Ground state of 9 particles with the Yukawa repulsion exp(−r)/r in a 2D harmonic trap

9 identical classical particles move in 2 dimensions, each with the energy U = ρ²/2 at distance ρ from the centre. Each of the 36 pairs adds v = exp(−r)/r, with r the straight-line distance. Enclose the lowest energy E₀ over all configurations.

Bounds, including the cost of any other n, are rounded outwards (lower ones down, upper ones up). Gaps come from the printed bounds.

The tangent in r² at r = 1.66 gives v ≥ 0.26688 − 0.055284r² (rounded outwards). As Σ_pairs r² ≤ 9 Σρ², each particle is left with U − 0.497556ρ² ≥ 0, and E₀ ≥ 9.60. A regular 9-gon at ρ = 1.24 has the distances 0.848, 1.594, 2.148, 2.442. Unrounded, they give v = 0.5048, 0.1274, 0.05436, 0.03560, with U = 0.7688, so E₀ ≤ 13.419.

The best of 600 numerical descents (one mirror line), with its particles grouped by ρ, and with distances and energies from the unrounded positions:
particles | ρ | azimuths φ (°) | nearest r | ΣU | Σv within
2 | 0.44 to 0.46 | 78 258 | 0.898 | 0.2019 | 0.4533
7 | 1.25 to 1.45 | 0 50 105 156 205 258 310 | 1.02 to 1.09 | 6.4549 | 2.4235
Pairs between rows add 2.9045. The total, verified and rounded up, gives E₀ ≤ 12.4381.

Let K(x, x′) = Σ_m K_m(ρ, ρ′) cos m(φ − φ′). If each K_m is a positive semidefinite form in a few functions of ρ, then Σ_ij K, with i = j included, is a sum of squares. Subtracting it and sharing the one-body terms among the pairs gives E₀ ≥ 36 min [v − 2K(x, x′) + W(x) + W(x′)] with W = [U − K(x, x)]/8. With functions adapted to the trial configuration above, a semidefinite program picks K at sampled positions, and the minimum is then bounded rigorously on small cells, and far out by the growth of U. Its dual, the relaxed optimum, is a pair distribution that no configuration need have. The table gives its (uncertified) particle count and mean ρ in zones cut midway between the rows above. Gaps are relative to 9a|v′(a)| = 6.24, with a = 1.04 the median nearest distance.
functions for m = 0, 1, … | relaxed optimum | lower bound | gap | seconds
3 1 1 | 4.85 at 0.73, 4.15 at 1.41 | 10.58 | 30% | 4.7
3 2 1 1 1 | 2.27 at 0.79, 6.73 at 1.22 | 11.680 | 12% | 4.5
4 3 2 2 2 1 1 | 1.64 at 0.35, 7.36 at 1.32 | 12.3384 | 1.6% | 5.6
6 4 4 3 3 2 2 2 1 1 | 2.02 at 0.46, 6.98 at 1.36 | 12.4311 | 0.11% | 8.9
8 6 5 5 5 4 4 3 3 2 2 2 1 1 | 2 at 0.45, 7 at 1.36 | 12.4354 | 0.043% | 11

A harmonic costs nothing on a thin ring where its own sum vanishes. On the trial's largest row, the unrounded angles give Σ_ij cos m(φ − φ′) = 0.0005, 0.04, 0.01, 0.01, 0.22, 0.01, 47.98, 0.05, 0.79, 0.09, 0.05, 1.16, 0.02 for m = 1 to 13. Most of the best kernel's gap of 0.0027 is lost in passing from sampled positions to whole cells.

The number n of particles with ρ < 0.875 is 2 in the trial and 2 in the best kernel's relaxed optimum. Once n is fixed, pairs with two, one or no particles there can have separate minima. For n = 2 a new kernel gives 1 × 0.3479054 + 14 × 0.34578988 + 21 × 0.34510173 ≥ 12.4361. One more kernel is made for n = 0 to 1 together and one for n = 3 to 9 together (35 s in all), and each n takes the best bound from any kernel, the earlier ones included:
n | E, at least
0 | 12.6083
1 | 12.4941
2 | 12.4361
3 | 12.4907
4 | 12.5626
5 to 9 | 12.6291
Every ground state thus has n = 2, and any other n costs at least 0.052 more. In all, 12.4361 ≤ E₀ ≤ 12.4381, a gap of 0.032% against the tangent's 45%.